Closed-form bounds for a C₂₄H₁₈ hydrocarbon with four hexagons in the Hubbard model

The molecule is C₂₄H₁₈, with the SMILES C=Cc1ccc2ccc3cccc(C=Cc4ccccc4)c3c2c1. Its 24 carbons, numbered in that order, have one π orbital each, and the 27 bonds are 1–2–…–21, 22–23–24, 3–24, 6–23, 9–22, 13–22 and 16–21. The Hamiltonian is H = −t Σ hᵢⱼ + U Σ nᵢ↑nᵢ↓, where hᵢⱼ = Σσ (c†ᵢσ cⱼσ + h.c.) hops along a bond. Here t = 1 and U = 3, so energies are in units of t.

We bracket E₀, the lowest energy of this finite lattice model with 24 π electrons, from the bond graph and its spectrum. Working figures are rounded, while bounds come from interval arithmetic.

Bounds are rounded outwards (lower ones down, upper ones up), and working figures to the nearest. Gaps and percentages come from the printed bounds, and a percentage after “at least” is rounded down.

The graph is bipartite, with the 12 atoms 1, 3, 5, 7, 9, 11, 13, 15, 17, 19, 21 and 23 on one sublattice and 12 on the other, so by Lieb's theorem the ground state has spin 0. Its adjacency matrix A has no zero eigenvalues, and the eigenvalues are ±x, where y = x² solves y¹² − 27y¹¹ + 314y¹⁰ − … + 100 = 0. So x = 2.4869, 2.1659, 2.0586, 1.7342, 1.5388, 1.3239, 1.2526, 1 (twice), 0.8206, 0.5720 and 0.4342. Dropping the repulsion gives E₀ ≥ −2Σx ≥ −32.776.

At half filling the repulsion equals 1.5Σ(nᵢ − 1)². Give each atom all of its repulsion and half of each hop. Its d neighbours act as one orbital with hopping √d/2, so that star's lowest energy is 0.75 − √(0.5625 + d). With one of degree 1, 16 of degree 2 and seven of degree 3, E₀ ≥ −0.5000 − 16×0.8508 − 7×1.1375 = −22.0753.

Langer and Mattis's bound splits H − 18 by spin, into two copies of Tσ + 0.75Σsᵢ(nᵢσ − ½), where Tσ is one spin's hopping and sᵢ = 2nᵢ,−σ − 1 = ±1 is conserved. With s the diagonal matrix of those signs, each is at least −½tr√(A² + 0.5625 − 0.75(As + sA)). Changing sign on one sublattice reverses only the last term, so by concavity it can be dropped:
E₀ ≥ 18 − tr√(A² + 0.5625) ≈ 18 − 2(2.5975 + 2.2921 + 2.1910 + 1.8894 + 1.7118 + 1.5216 + 1.4600 + 2×1.2500 + 1.1117 + 0.9432 + 0.8666) = −20.1698, and the certified bound is E₀ ≥ −20.170.

For upper bounds, let the two spins fill the negative levels of −A with opposite staggered potentials ±Δ. At Δ = 0.9, with ω = √(x² + Δ²), each eigenvalue ±x contributes −x²/ω to the hopping energy and Δ/ω to the total staggered moment.

x | eigenvalues | ω | x²/ω | Δ/ω
2.4869 | 2 | 2.6447 | 2.3385 | 0.3403
2.1659 | 2 | 2.3454 | 2.0001 | 0.3837
2.0586 | 2 | 2.2467 | 1.8862 | 0.4006
1.7342 | 2 | 1.9538 | 1.5393 | 0.4606
1.5388 | 2 | 1.7827 | 1.3283 | 0.5049
1.3239 | 2 | 1.6008 | 1.0949 | 0.5622
1.2526 | 2 | 1.5424 | 1.0173 | 0.5835
1.0000 | 4 | 1.3454 | 0.7433 | 0.6689
0.8206 | 2 | 1.2179 | 0.5529 | 0.7390
0.5720 | 2 | 1.0664 | 0.3068 | 0.8440
0.4342 | 2 | 0.9993 | 0.1887 | 0.9006

The hopping energy is −27.4792, and the moment per atom is m = 0.58810. Each atom's double occupancy is (1 − mᵢ²)/4, and uneven moments only lower the total, so this spin-density wave's repulsion is at most 18(1 − m²) ≈ 11.7745, and E₀ ≤ −15.704. A self-consistent unrestricted determinant reaches −15.767, with |n↑ − n↓| = 0.77 (1), 0.64 (15), 0.63 (14), 0.62 (2, 24), 0.60 (8, 10, 12), 0.59 (4, 5, 7, 17, 21), 0.57 (11, 19), 0.56 (18, 20), 0.49 (3, 13, 22), 0.47 (6, 16, 23) and 0.46 (9) on the atoms in brackets.

The free determinant Φ can also be mixed with Σ(nᵢ↑ − ½)(nᵢ↓ − ½)Φ. Φ's bond orders pᵢⱼ = (sign A)ᵢⱼ run from 0.411 on 2–3 to 0.908 on 1–2. Before rounding, they have Σp⁴ = 4.5967 over all pairs and Σp³ = 6.6917 over bonds. By Wick's theorem the new state has norm² v = (24 + 2×4.5967)/16 = 2.0746, and lies (32.7754 + 2×6.6917)/(4v) = 5.5624 above Φ. This two-state mixture has about −14.7754 + 2.7812 − √(2.7812² + 9v), and gives E₀ ≤ −17.132.

A product of singlets puts the six-electron ground state on the hexagons {3, 4, 5, 6, 23, 24}, {9, 10, 11, 12, 13, 22} and {16, 17, 18, 19, 20, 21} (at most −4.4333 each) and the two-electron one on 1–2, 7–8 and 14–15 (1.5 − √6.25 = −1.0000 each). The other six bonds average to zero, so E₀ ≤ −16.299.

With the two-state mixture, −20.170 ≤ E₀ ≤ −17.132, a gap of 18% of that state's binding energy from separate atoms. A matrix-product state of bond dimension 200 reaches −18.466, so at least 43% of that gap is on the upper side. The ground state is also a trial state at any other U′, with energy E₀ + (U′ − 3)D, where D = Σ⟨nᵢ↑nᵢ↓⟩. Langer and Mattis's bound is −27.468 at U′ = 1 and −13.931 at U′ = 6, so (−13.931 + 18.466)/3 ≤ D ≤ (−18.466 + 27.468)/2. The mean double occupancy D/24 therefore lies between 0.062 and 0.188.